Consistent marginals for the compass chain in a field

Each cell n ∈ ℤ has two spins ½, with Pauli matrices (Xₙ, Yₙ, Zₙ) and (X′ₙ, Y′ₙ, Z′ₙ), and

H = Σₙ [−XₙX′ₙ + 0.25 Z′ₙZₙ₊₁ − 1.5 (Zₙ + Z′ₙ)].

Bound the ground-state energy per cell, e, by requiring a cluster's density matrix to look translation invariant.

Gaps and percentages come from the printed, rounded numbers.

On the consecutive sites 1, 1′, 2, 2′, 3 (written 1…3), sharing each term equally among its copies gives

K = −(1/2) (X₁X′₁ + X₂X′₂ + Z₁ + Z₂ + Z₃) + (1/8) (Z′₁Z₂ + Z′₂Z₃) − (3/4) (Z′₁ + Z′₂),

whose translates add up to H. The sectors of K begin at −2.973122 for even parity of the number of steps down from all spins up and −2.402 for odd. The lowest is a root of 64λ⁴ + 128λ³ − 332λ² − 486λ − 147. So e ≥ −2.97313 (bounds are verified and rounded outwards). Averaged over translations, the true state has the same reduced density matrix (marginal) on sites 1, 1′, 2 and on 2, 2′, 3, and minimizing ⟨K⟩ under that condition raises the bound to −2.941433. To see what matters, each row below requires one more operator to have the same mean on all its copies in the cluster. Each was picked for its gain and simplicity, from up to 13 tried at that step.

operator | copies' means in the previous optimal density matrix | e ≥ | part of the full gain so far
Zₙ | 0.92, 0.90, 1.00 | −2.94148 | 99.9%

The multipliers of these conditions add terms that cancel between translates. Rounded, they give the certificate

K′ = −0.5 X₁X′₁ − 0.5 X₂X′₂ + 0.125 Z′₁Z₂ + 0.125 Z′₂Z₃ − 0.64 Z₁ − 0.74 Z₂ − 0.12 Z₃ − 0.75 Z′₁ − 0.75 Z′₂.

The sectors of K′ begin at −2.941664 for even parity and −2.936 for odd. So e ≥ −2.94167. The last row's −2.94148 uses the multipliers before rounding, and the full −2.941433 uses all the conditions, in separate certificates.

Matrix-product states of bond dimension χ give e ≤ −2.941431 (χ = 2 to 32). The best product state found has −2.750000, so the correlation energy is about 0.191431. The table's three lower bounds impose no condition, equal means for the terms of H, and equal marginals. The gap from the third to −2.941431 is given relative to the correlation energy.

best cluster tried of each length | states | no condition | terms of H | marginals | gap | time
1, 1′, 2 | 8 | −2.987 | −2.941516 | −2.941516 | 0.044% | 0.4 s
1…2′ | 16 | −2.941516 | −2.941516 | −2.941516 | 0.044% | 0.02 s
1…3 | 32 | −2.97313 | −2.941433 | −2.941433 | 0.0010% | 0.03 s

Hence −2.941433 ≤ e ≤ −2.941431. The lower bound comes from the marginals on sites 1…3, by a separate certificate that is not printed.

uncertified mean | optimum on 5 spins | trial state
XₙX′ₙ | 0.367 | 0.367
Z′ₙZₙ₊₁ | 0.864 | 0.864
Zₙ | 0.930 | 0.930
Z′ₙ | 0.930 | 0.930

With coefficient g on O = Zₙ + Z′ₙ, equal marginals within sites 1…3 and freshly optimized trial states with χ ≤ 16 give:

g | e ≥ | e ≤ | product state | gap | ⟨O⟩ at the optimum | in the trial state
−0.375 | −1.18905 | −1.18838 | −1.11250 | 0.88% | 0.892 | 0.895
−0.75 | −1.647753 | −1.647695 | −1.450000 | 0.029% | 1.487 | 1.487
−1.5 | −2.941433 | −2.941431 | −2.750000 | 0.0010% | 1.860 | 1.860
−2.25 | −4.372897 | −4.372896 | −4.250000 | 0.00081% | 1.941 | 1.941
−3 | −5.840108 | −5.840107 | −5.750000 | 0.0011% | 1.968 | 1.968